Sturmian bounds for He₈H¹⁶⁺ as an octagonal pyramid

Nuclei 1–8 (charge 2) are at height z = 0, 0.65 from the z axis, at azimuths 0°, 45°, …, 315°; nucleus 9 (charge 1) is at (0,0,0.6). They are held fixed. An electron in ℝ³, at distances r₁, …, r₉ from them, has H = −½Δ − 2/r₁ − … − 2/r₈ − 1/r₉ in atomic units. We enclose its ground energy E.

Bounds are rounded outwards (lower ones down, upper ones up), and the ratios Mv/v up for E's lower bound and down for its upper one. Gaps and percentages of −E come from the printed bounds.

The point group C₈v makes the sites within {1–8} equivalent. The table gives the distances Rᵢⱼ, the potential of the other charges Zⱼ, and ⟨H⟩ (rounded up) in each nucleus's own 1s orbital. Distances, overlaps and matrices are shown rounded, but used unrounded.
site | to 1–8 | to 9 | Σ Zⱼ/Rᵢⱼ | 1s energy
1 | 0.497 (×2), 0.919 (×2), 1.20 (×2), 1.3 | 0.885 | 18.4 | −17.6
9 | 0.885 (×8) | – | 18.1 | −12.7
Site 1 gives E ≤ −17.6, and merging all 17 units of charge gives E ≥ −144.5.

In the inner product of −½Δ + k²/2, k/rᵢ = Σₙ Pᵢₙ/n, where Pᵢₙ projects on the n² Sturmians of shell n about site i (hydrogen orbitals, all with exponent k). So H ≥ −k²/2 exactly when K = Σ ZᵢPᵢₙ/n is at most k (Birman–Schwinger). Past shell N, replacing 1/n by 1/(N+1) raises K and gives a lower bound on E, while replacing it by 0 gives an upper bound. As Σₙ Pᵢₙ = 1, either leaves a finite matrix.

For N = 1, K ≤ 8.5 + ½Σ ZᵢPᵢ₁, and that sum's nonzero eigenvalues are those of Mᵢⱼ = S(Rᵢⱼ)Zⱼ, with the overlap S(R) = (1+kR)e^(−kR). For a positive v, the top one lies between the least and greatest (Mv)ᵢ/vᵢ (Collatz–Wielandt). At k = 9.7, S(0.497) = 0.047, S(0.885) = 0.0018, S(0.919) = 0.0013 and the rest are under 0.0005. Here are M, with its columns summed over equivalent sites, and a v:
M | 1–8 | 9 | v | Mv/v
1 | 2.193 | 0.002 | 1 | 2.195
9 | 0.029 | 1 | 1 | 1.029
So K ≤ 8.5 + 2.195/2 ≤ 9.7, and E ≥ −47.045.
For the upper bound, K ≥ Σ ZᵢPᵢ₁. At k = 4.15, S(0.497) = 0.389, S(0.885) = 0.119, S(0.919) = 0.106, S(1.20) = 0.041 and S(1.3) = 0.029. With v = 1 on {1–8} alone the least ratio is 4.201. So K reaches 4.201 ≥ 4.15, and E ≤ −8.61125.

More shells, with k tuned, give these bounds in interval arithmetic. Only functions invariant under C₈v are needed, as the ground state is positive.
N | functions | tail 17/(N+1) | lower | upper | gap/(−E) | time
1 | 2 | 17/2 | −46.1 | −8.8 | 166% | 30 ms
2 | 7 | 17/3 | −28.1 | −13.9 | 63% | 30 ms
3 | 16 | 17/4 | −23.7 | −18.3 | 24% | 30 ms
4 | 30 | 17/5 | −22.8 | −21.0 | 8.0% | 30 ms
6 | 77 | 17/7 | −22.51 | −22.27 | 1.1% | 40 ms
8 | 156 | 17/9 | −22.465 | −22.389 | 0.34% | 80 ms
12 | 452 | 17/13 | −22.448 | −22.426 | 0.098% | 0.3 s
16 | 988 | 1 | −22.4432 | −22.4333 | 0.044% | 1.2 s
20 | 1838 | 17/21 | −22.4415 | −22.4360 | 0.025% | 5.5 s
From N = 12 to 20 the gap falls like N^−2.7. The upper bound passes site 1's −17.6 by N = 3. An uncertified Ritz calculation in 495 Gaussians gives −22.4392.

A cut only misprices the weight beyond it. Here, uncertified, are the N = 20 trial state's weights ⟨Pᵢₙ⟩ in percent, the Gaussians' ⟨1/rᵢ⟩ = −∂E/∂Zᵢ, and the same derivative of the N = 2 lower bound.
site | n=1 | 2 | 3 | 4 | 5 | n>5 | ⟨1/rᵢ⟩ | at N=2
1 | 10.7 | 22.2 | 27.5 | 21.9 | 11.5 | 6.2 | 1.56 | 2.72
9 | 4.5 | 20.9 | 39.9 | 27.1 | 4.3 | 3.3 | 1.43 | 2.09
So ⟨−½Δ⟩ ≈ −22.44 + 16×1.56 + 1.43 ≈ 4.0. Cutting only some sites from 12 shells to 2 drops the lower bound from −22.45 to −27.38 for {1–8} (22% of −E) and −22.60 for {9} (0.67%).

Changing the charge of {1–8}, at N = 12:
charge | E
0.5 | [−4.9071, −4.9059]
1 | [−10.3876, −10.3841]
1.5 | [−16.2908, −16.2815]
2 | [−22.448, −22.426]
2.5 | [−28.792, −28.749]
3 | [−35.295, −35.217]
E is concave in it, with slope −8⟨1/r₁⟩. So the chords from 2 to 1.5 and 2.5 prove 1.5 ≤ ⟨1/r₁⟩ ≤ 1.60.